Free energy of the three-state Potts ferromagnet on the triangular lattice

The infinite triangular lattice has a site at each integer (x,y). Bonds join sites that differ by (1,0), (0,1) or (1,−1). Each site has one of the colours a, b, c, and δᵢⱼ is 1 for equal colours and 0 otherwise. The Boltzmann weight has a factor (5/3)^δᵢⱼ for each bond. Z sums these weights on a box of N sites with free boundaries. Bound p = lim (ln Z)/N, which is −βf per site.

Bounds are rounded outwards (lower ones down, upper ones up). Gaps and percentages come from the printed numbers.

Give the states a, b, c independent probabilities (1/11, 9/11, 1/11) on every site. By Gibbs–Bogoliubov, p is at least any state's entropy plus its mean log weight, here 0.60017 + (249/121) ln(5/3), so p ≥ 1.6513.

Order the sites by y, then x, and write the weight as a product of one factor W per site, which depends on that site and on a few earlier ones, its shield. Summing over the last site turns its W into a number R(shield), and so on backwards, so each site multiplies Z by between min R and max R. Moving a positive factor from some sites in one W to their translates in another leaves p unchanged, and can make R more even. Site 0 is the origin, and its shield is the first k of 1, 2, … = (−1,0), (1,−1), (0,−1), (2,−1), (3,−1), (−2,0), (4,−1), (−3,0), (5,−1). Shield states are listed up to permuting the colours.

With nothing moved, only the sites that interact with site 0 matter.
W = (5/3)^(δ₀₁ + δ₀₂ + δ₀₃), so R(aaa) = 125/27 + 2 = 179/27, R(aab) = R(aba) = R(abb) = 25/9 + 5/3 + 1 = 49/9, R(abc) = 3×5/3 = 5.
Hence 5 ≤ e^p ≤ 179/27, and 1.609 ≤ p ≤ 1.892.

At k = 3, move factors from 1,3 to 0,2 and 2,3 to 0,1.
W = (5/3)^(δ₀₁ + δ₀₂ + δ₀₃) · (9/8)^(δ₀₁ + δ₀₂ − δ₁₃ − δ₂₃), so R(aaa) = 125/27 + 2×64/81 = 503/81, R(aab) = 225/64 + 5/3 + 1 = 1187/192, R(aba) = R(abb) = 25/9 + 5/3 + 8/9 = 16/3, R(abc) = 2×15/8 + 5/3 = 65/12.
Hence 16/3 ≤ e^p ≤ 503/81, and 1.673 ≤ p ≤ 1.827.

At k = 4, move factors from 1,2 to 0,4; 1,3 to 0,2; 2,3 to 0,1 and 2,4 to 1,0.
W = (5/3)^(δ₀₁ + δ₀₂ + δ₀₃) · (7/6)^(δ₀₄ − δ₁₂) · (8/7)^(δ₀₁ + δ₀₂ − δ₁₃ − δ₂₃) · (29/28)^(δ₀₁ − δ₂₄), so R(aaaa) = 5.897, R(aaab) = 5.532, R(aaba) = 5.835, R(aabb) = 5.745, R(aabc) = 5.649, R(abaa) = 3.356 + 1.667 + 0.875 = 5.898, R(abab) = 2.778 + 1.877 + 0.845 = 5.500, R(abac) = 5.564, R(abba) = 5.667, R(abbb) = 5.640, R(abbc) = 5.525, R(abca) = 5.873, R(abcb) = 5.660, R(abcc) = 5.822.
Hence, rounding outwards, 5.500 ≤ e^p ≤ 5.899, and 1.704 ≤ p ≤ 1.775.

Next, arbitrary moved factors are optimized for each side separately, the lower one by a local search. The upper bound is then the Markov entropy decomposition, which replaces the entropy per site by that of a site given its shield. Gaps are relative to Δ = p − 1.6094, the gain over uniformly random states, which is 0.129 at the midpoint of the best bounds.
k | shield states | p ≥ | p ≤ | gap/Δ | time
3 | 5 | 1.685 | 1.825 | 109% | 0.1 s
4 | 14 | 1.713 | 1.767 | 42% | 0.2 s
5 | 41 | 1.718 | 1.762 | 34% | 0.2 s
6 | 122 | 1.730 | 1.749 | 15% | 0.3 s
7 | 365 | 1.731 | 1.746 | 12% | 0.6 s
8 | 1,094 | 1.7348 | 1.7421 | 5.7% | 4 s
9 | 3,281 | 1.7355 | 1.7408 | 4.1% | 3 s

Adding (2,−1) at k = 4 divides the gap by 2.6, while adding (3,−1) at k = 5 removes 19% of it. The Bethe approximation, 1.7006, lies 27% of Δ below the best lower bound. At k = 7, the upper bound is 1.892 with nothing moved, no better with one-site factors, 1.753 with pairs, 1.747 with triples and 1.746 with four-site factors, as with all factors.

The local distribution that attains the k = 9 upper bound has, uncertified, ⟨δᵢⱼ⟩ = 0.564, against 0.686 in the product state. With the weight (5/3)^(δᵢⱼ) changed to w^(δᵢⱼ), the bounds on p are these.
w | product state ≥ | k = 7 ≥ | k = 7 ≤
6/5 | 1.280 | 1.293291 | 1.293358
4/3 | 1.386 | 1.41930 | 1.41988
3/2 | 1.504 | 1.5753 | 1.5789
5/3 | 1.651 | 1.731 | 1.746
2 | 2.113 | 2.119 | 2.135
5/2 | 2.757 | 2.75787 | 2.75882
4 | 4.159 | 4.1593780 | 4.1593830